When does the tail 1/r³ − 1/r⁶ outside a hard core first bind in the s wave? Pointwise and averaged bounds

Take H = −∇² − g v(r) (ħ = 1, mass ½) in the continuum in three dimensions, with v(r) = 1/r³ − 1/r⁶ outside a hard core at r = 1, where the wavefunction vanishes. Bound states with ℓ = 0 appear at g = g₁, g₂, …. Write the radial function at zero energy as f/r, and bound g₁ by iterating from f₀ = 1. Compare the start 1 − 1/r, and the case of ℓ = 1.

Bounds are rounded outwards (lower ones down, upper ones up), and Temple's parameter ρ is rounded down. Errors and gaps come from the printed numbers.

Let h = Gf be the bounded solution of −h″ = v f with h(1) = 0. G has a positive kernel and eigenvalues 1/gⱼ, so g₁ lies between the extremes of f/Gf for any positive f (Collatz–Wielandt). Put fₙ₊₁ = Gfₙ.

v f₀ = 1/r³ − 1/r⁶
f₁ = 9/20 − 1/(2r) + 1/(20r⁴)
f₀/f₁ has its minimum 1/(9/20) = 20/9 ≈ 2.2222 at r = ∞, and diverges at r = 1. Indeed f₀ − (20/9)f₁ = z(10 − z³)/9 ≥ 0, with z = 1/r.
v f₁ = 9/(20r³) − 1/(2r⁴) − 9/(20r⁶) + 11/(20r⁷) − 1/(20r¹⁰)
f₂ = 197/1440 − 9/(40r) + 1/(12r²) + 9/(400r⁴) − 11/(600r⁵) + 1/(1440r⁸)
f₁/f₂ has its minimum (9/20)/(197/1440) = 648/197 ≈ 3.2893 at r = ∞, and has its maximum, from the slopes, (3/10)/(49/900) = 270/49 ≈ 5.5102 at r = 1. Indeed f₁ − (648/197)f₂ = z(1 − z)(4730 − 670z − 670z² − 1143z³ + 45z⁴ + 45z⁵ + 45z⁶)/19700 ≥ 0, with z = 1/r.
v f₂ = 197/(1440r³) − 9/(40r⁴) + 1/(12r⁵) − 197/(1440r⁶) + 99/(400r⁷) − 61/(600r⁸) − 9/(400r¹⁰) + 137/(7200r¹¹) − 1/(1440r¹⁴)
f₃ = 4331881/117936000 − 197/(2880r) + 3/(80r²) − 1/(144r³) + 197/(28800r⁴) − 33/(4000r⁵) + 61/(25200r⁶) + 1/(3200r⁸) − 137/(648000r⁹) + 1/(224640r¹²)
f₂/f₃ has its minimum (197/1440)/(4331881/117936000) = 16134300/4331881 ≈ 3.7245 at r = ∞, and has its maximum, from the slopes, (49/900)/(2357/182000) = 89180/21213 ≈ 4.2040 at r = 1. Then f₄ is found in the same way, but not written out.

G is symmetric, so aᵢ₊ⱼ = ∫₁^∞ v fᵢ fⱼ dr depends only on i + j, and each aₖ/aₖ₊₁ is a Rayleigh quotient above g₁.
a₀ = 1/2 − 1/5 = 3/10 = 0.3
a₁ = 9/40 − 1/6 − 9/100 + 11/120 − 1/180 = 49/900 ≈ 0.05444444, a₀/a₁ = 270/49 ≈ 5.510204
a₂ = 2357/182000 ≈ 0.01295055, a₁/a₂ = 89180/21213 ≈ 4.204026
a₃ ≈ 0.003227909, a₂/a₃ ≈ 4.012055
a₄ ≈ 0.0008135509, a₃/a₄ ≈ 3.967679

Temple's inequality needs a number ρ ≤ g₂. Here Tr G = ∫₁^∞ r v (1 − 1/r) dr = 9/20 = 0.45, so g₁ ≤ a₁/a₂ ≤ 4.205 gives g₂ ≥ 1/(9/20 − 1/4.205) ≥ 4.71. Likewise Tr G² = 16/225 ≈ 0.071111 gives g₂ ≥ 8.28. With ρ = 8.28, g₁ ≥ (ρaₖ₊₁ − aₖ)/(ρaₖ₊₂ − aₖ₊₁) if the numerator is positive, and k = 0 gives about 0.150800/0.0527861. The row for fₙ gives the extremes of fₙ₋₁/fₙ, and then Temple's lower and Rayleigh's upper bound from the unrounded moments up to a₂ₙ, each pair with its relative gap.

iterate | least ratio | greatest | gap/g₁ | Temple | Rayleigh | gap/g₁
f₁ | 2.22 | none | open | 2.85 | 4.21 | 34%
f₂ | 3.28 | 5.52 | 57% | 3.926 | 3.968 | 1.1%
f₃ | 3.72 | 4.21 | 12% | 3.9499 | 3.9529 | 0.076%
f₄ | 3.879 | 4.013 | 3.4% | 3.95146 | 3.95170 | 0.0061%

A validated node count gives 3.951597 < g₁ < 3.951598, and g₂ ≈ 13.87. Measured from the middle of that interval, the last step divided the least ratio's error by 3.2 and Rayleigh's by 13. Knowing g₂ ≥ 13.8 would raise Temple's bound at f₂ to 3.9497, and cut its error from 0.65% to 0.048%.

Starting instead from f₀ = 1 − 1/r:
v f₀ = 1/r³ − 1/r⁴ − 1/r⁶ + 1/r⁷
f₁ = 19/60 − 1/(2r) + 1/(6r²) + 1/(20r⁴) − 1/(30r⁵)
f₀/f₁ has its minimum 1/(19/60) = 60/19 ≈ 3.1579 at r = ∞, and has its maximum, from the slopes, 1/(2/15) = 15/2 = 7.5 at r = 1. Indeed f₀ − (60/19)f₁ = z(1 − z)(11 + z + z² − 2z³)/19 ≥ 0, with z = 1/r.
v f₁ = 19/(60r³) − 1/(2r⁴) + 1/(6r⁵) − 19/(60r⁶) + 11/(20r⁷) − 1/(5r⁸) − 1/(20r¹⁰) + 1/(30r¹¹)
f₂ = 13049/151200 − 19/(120r) + 1/(12r²) − 1/(72r³) + 19/(1200r⁴) − 11/(600r⁵) + 1/(210r⁶) + 1/(1440r⁸) − 1/(2700r⁹)
f₁/f₂ has its minimum (19/60)/(13049/151200) = 47880/13049 ≈ 3.6692 at r = ∞, and has its maximum, from the slopes, (2/15)/(389/12600) = 1680/389 ≈ 4.3188 at r = 1. Indeed f₁ − (47880/13049)f₂ = z(1 − z)(63390 − 45520z − 5620z² − 11959z³ + 14611z⁴ + 931z⁵ + 931z⁶ − 1064z⁷)/782940 ≥ 0, with z = 1/r.
a₀ = 1/2 − 2/3 + 1/4 − 1/5 + 1/3 − 1/7 = 31/420 ≈ 0.07380952
a₁ = 19/120 − 49/180 + 1/6 − 29/300 + 13/90 − 3/28 + 1/40 − 1/180 + 1/120 − 1/330 = 839/46200 ≈ 0.01816017, a₀/a₁ = 3410/839 ≈ 4.064362
a₂ = 1479833/324324000 ≈ 0.004562823, a₁/a₂ = 5889780/1479833 ≈ 3.980030
So a₁/a₂ gives g₁ ≤ 3.981, an error of 0.74% instead of 6.5%, and f₁/f₂ lies between 3.66 and 4.32, a gap of 17% instead of 57%.

For ℓ = 1, the radial function is f/r², −h″ + 2h′/r = v f with h(1) = 0, and aᵢ₊ⱼ = ∫₁^∞ v fᵢ fⱼ dr/r². From f₀ = 1:
v f₀ = 1/r³ − 1/r⁶
f₁ = 3/14 − 1/(4r) + 1/(28r⁴)
f₀/f₁ has its minimum 1/(3/14) = 14/3 ≈ 4.6667 at r = ∞, and diverges at r = 1. Indeed f₀ − (14/3)f₁ = z(7 − z³)/6 ≥ 0, with z = 1/r.
v f₁ = 3/(14r³) − 1/(4r⁴) − 3/(14r⁶) + 2/(7r⁷) − 1/(28r¹⁰)
f₂ = 477/17248 − 3/(56r) + 1/(40r²) + 3/(392r⁴) − 1/(140r⁵) + 1/(2464r⁸)
f₁/f₂ has its minimum (3/14)/(477/17248) = 1232/159 ≈ 7.7484 at r = ∞, and has its maximum, from the slopes, (3/28)/(117/21560) = 770/39 ≈ 19.744 at r = 1. Indeed f₁ − (1232/159)f₂ = z(1 − z)(525 − 91z − 91z² − 166z³ + 10z⁴ + 10z⁵ + 10z⁶)/3180 ≥ 0, with z = 1/r.
a₀ = 1/4 − 1/7 = 3/28 ≈ 0.1071429
a₁ = 3/56 − 1/20 − 3/98 + 1/28 − 1/308 = 117/21560 ≈ 0.005426716, a₀/a₁ = 770/39 ≈ 19.74359
a₂ = 487/1207360 ≈ 0.0004033594, a₁/a₂ = 6552/487 ≈ 13.45380
a₃ ≈ 0.000032833938, a₂/a₃ = 18524506/1507917 ≈ 12.28483
a₄ ≈ 2.7540965×10⁻⁶, a₃/a₄ ≈ 11.92185
Tr G³ = 1237/1811040 ≈ 0.00068303 and g₁ ≤ a₁/a₂ ≤ 13.46 allow ρ = 15.4. Temple's quotient at f₂ is about 0.000102283/(9.57915×10⁻⁶), so the moments give 10.6 ≤ g₁ ≤ 11.93, while f₁/f₂ lies between 7.7 and 19.8. These gaps are 11% and 103% of the node count's g₁ ≈ 11.70.